25 free fermions in a nonomino

· A B C D
E F G · ·
H I · · ·

A to I are unit squares. Spinless fermions fill the lowest 25 levels λₙ of the continuum −∇² in their union, which has hard walls. Bound each level and the total energy. Which level is sin πx sin πy?

Bounds are rounded outwards (lower ones down, upper ones up). Gaps and percentages come from the printed bounds.

With area 9, the Li–Yau bound on the sum is 2π×25²/9 ≥ 436.3. Cutting the region into rectangles, and freeing each side that isn't entirely wall, lowers every level. A rectangle's levels are π² times the sum of (half-waves/length)² along x and y:

piece | size | hard on | levels/π²
AB | 2×1 | left, top | (1/4)² + (1/2)² = 5/16; (3/4)² + (1/2)² = 13/16; (5/4)² + (1/2)² = 29/16; (1/4)² + (3/2)² = 37/16; (3/4)² + (3/2)² = 45/16; (7/4)² + (1/2)² = 53/16; too high: (5/4)² + (3/2)² = 61/16
CD | 2×1 | right, bottom, top | (1/4)² + 1 = 17/16; (3/4)² + 1 = 25/16; (5/4)² + 1 = 41/16; too high: (1/4)² + 2² = 65/16
EFHI | 2×2 | left, bottom | (1/4)² + (1/4)² = 1/8; (1/4)² + (3/4)² = 5/8; (3/4)² + (1/4)² = 5/8; (3/4)² + (3/4)² = 9/8; (1/4)² + (5/4)² = 13/8; (5/4)² + (1/4)² = 13/8; (3/4)² + (5/4)² = 17/8; (5/4)² + (3/4)² = 17/8; (1/4)² + (7/4)² = 25/8; (5/4)² + (5/4)² = 25/8; (7/4)² + (1/4)² = 25/8; (3/4)² + (7/4)² = 29/8; (7/4)² + (3/4)² = 29/8; too high: (5/4)² + (7/4)² = 37/8
G | 1×1 | right, bottom | (1/2)² + (1/2)² = 1/2; (1/2)² + (3/2)² = 5/2; (3/2)² + (1/2)² = 5/2; too high: (3/2)² + (3/2)² = 9/2

Hard partitions raise every level:

piece | size | levels/π²
ABCD | 4×1 | (1/4)² + 1 = 17/16; (1/2)² + 1 = 5/4; (3/4)² + 1 = 25/16; 1 + 1 = 2; (5/4)² + 1 = 41/16; (3/2)² + 1 = 13/4; (1/4)² + 2² = 65/16; (7/4)² + 1 = 65/16; (1/2)² + 2² = 17/4; (3/4)² + 2² = 73/16; 1 + 2² = 5; 2² + 1 = 5; too high: (5/4)² + 2² = 89/16
EFHI | 2×2 | (1/2)² + (1/2)² = 1/2; (1/2)² + 1 = 5/4; 1 + (1/2)² = 5/4; 1 + 1 = 2; (1/2)² + (3/2)² = 5/2; (3/2)² + (1/2)² = 5/2; 1 + (3/2)² = 13/4; (3/2)² + 1 = 13/4; (1/2)² + 2² = 17/4; 2² + (1/2)² = 17/4; (3/2)² + (3/2)² = 9/2; 1 + 2² = 5; 2² + 1 = 5; too high: (3/2)² + 2² = 25/4
G | 1×1 | 1 + 1 = 2; 1 + 2² = 5; 2² + 1 = 5; too high: 2² + 2² = 8

Crouzeix–Raviart levels μₙ on triangles of diameter at most h give 1/λₙ ≤ 1/μₙ + (0.1893h)² (Liu). This proves λ₃₀ ≥ 52.4, which lets the Lehmann–Goerisch method turn 29 piecewise polynomial Ritz functions into lower bounds. Level by level, there are four lower bounds and two upper ones:

n | ≥ cut | ≥ enclosing 5×3 box | ≥ Liu | ≥ Lehmann | ≤ Ritz | ≤ partitioned
1 | 1.23 | 1.49 | 3.62 | 3.6482 | 3.6483 | 4.94
2 | 3.08 | 2.67 | 5.54 | 5.5647 | 5.5648 | 10.49
3 | 4.93 | 4.64 | 9.50 | 9.5835 | 9.5836 | 12.34
4 | 6.16 | 4.78 | 11.35 | 11.4331 | 11.4333 | 12.34
5 | 6.16 | 5.96 | 11.61 | 11.6878 | 11.6880 | 12.34
6 | 8.01 | 7.41 | 12.63 | 12.7051 | 12.7052 | 15.43
7 | 10.48 | 7.93 | 13.98 | 14.0682 | 14.0683 | 19.74
8 | 11.10 | 10.26 | 17.01 | 17.1278 | 17.1279 | 19.74
9 | 15.42 | 10.70 | 19.60 | 19.7392 | 19.7393 | 19.74
10 | 16.03 | 10.96 | 21.02 | 21.3286 | 21.3288 | 24.68
11 | 16.03 | 11.44 | 22.37 | 22.5790 | 22.5792 | 24.68
12 | 17.88 | 13.42 | 22.98 | 23.2293 | 23.2295 | 25.30
13 | 20.97 | 14.25 | 25.46 | 25.7685 | 25.7687 | 32.08
14 | 20.97 | 15.30 | 26.68 | 27.0008 | 27.0010 | 32.08
15 | 22.82 | 16.18 | 29.68 | 30.0327 | 30.0331 | 32.08
16 | 24.67 | 17.94 | 30.52 | 30.8892 | 30.8898 | 40.10
17 | 24.67 | 18.59 | 33.64 | 34.0880 | 34.0888 | 40.10
18 | 25.29 | 19.12 | 34.00 | 34.4779 | 34.4790 | 41.95
19 | 27.75 | 19.73 | 36.86 | 37.5264 | 37.5280 | 41.95
20 | 30.84 | 20.44 | 38.19 | 39.0043 | 39.0061 | 41.95
21 | 30.84 | 21.09 | 40.25 | 41.0437 | 41.0466 | 44.42
22 | 30.84 | 23.73 | 40.71 | 41.4895 | 41.4927 | 45.04
23 | 32.69 | 23.86 | 41.23 | 41.9852 | 41.9896 | 49.35
24 | 35.77 | 24.08 | 42.99 | 43.8335 | 43.8386 | 49.35
25 | 35.77 | 26.36 | 45.10 | 45.9333 | 45.9447 | 49.35

Below, bracketing sums the cut and partitioned columns, and the finer Liu row and the last row sum theirs. The other rows are separate runs. Rows with a polynomial degree use Lehmann–Goerisch and Ritz, on meshes that are plain or graded towards the re-entrant corners. Liu's totals are compared with the last upper bound.

method | size | total ≥ | total ≤ | gap/upper | time
bracketing | 4 and 3 pieces | 480 | 742 | 35% | –
Liu, h = 0.35 | 400 edges | 529.2 | – | 18% | 0.1 s
Liu, h = 0.088 | 6784 edges | 636.5 | – | 1.4% | 1.5 s
degree 2 | 113 functions | no bound, as Ritz value 29 is 57.32 | 693.3 | – | 10 ms
degree 3 | 277 functions | 620 | 651 | 4.8% | 50 ms
degree 3, graded | 583 functions | 627 | 650 | 3.5% | 80 ms
degree 5, graded | 2561 functions | 645.767 | 645.803 | 0.0056% | 0.3 s

The function sin πx sin πy vanishes on every grid line, so 2π² = 19.739… is an exact level. Only the enclosure of λ₉ contains it, so it is that level, and simple. It has 9 nodal domains, which is all that Courant's theorem allows.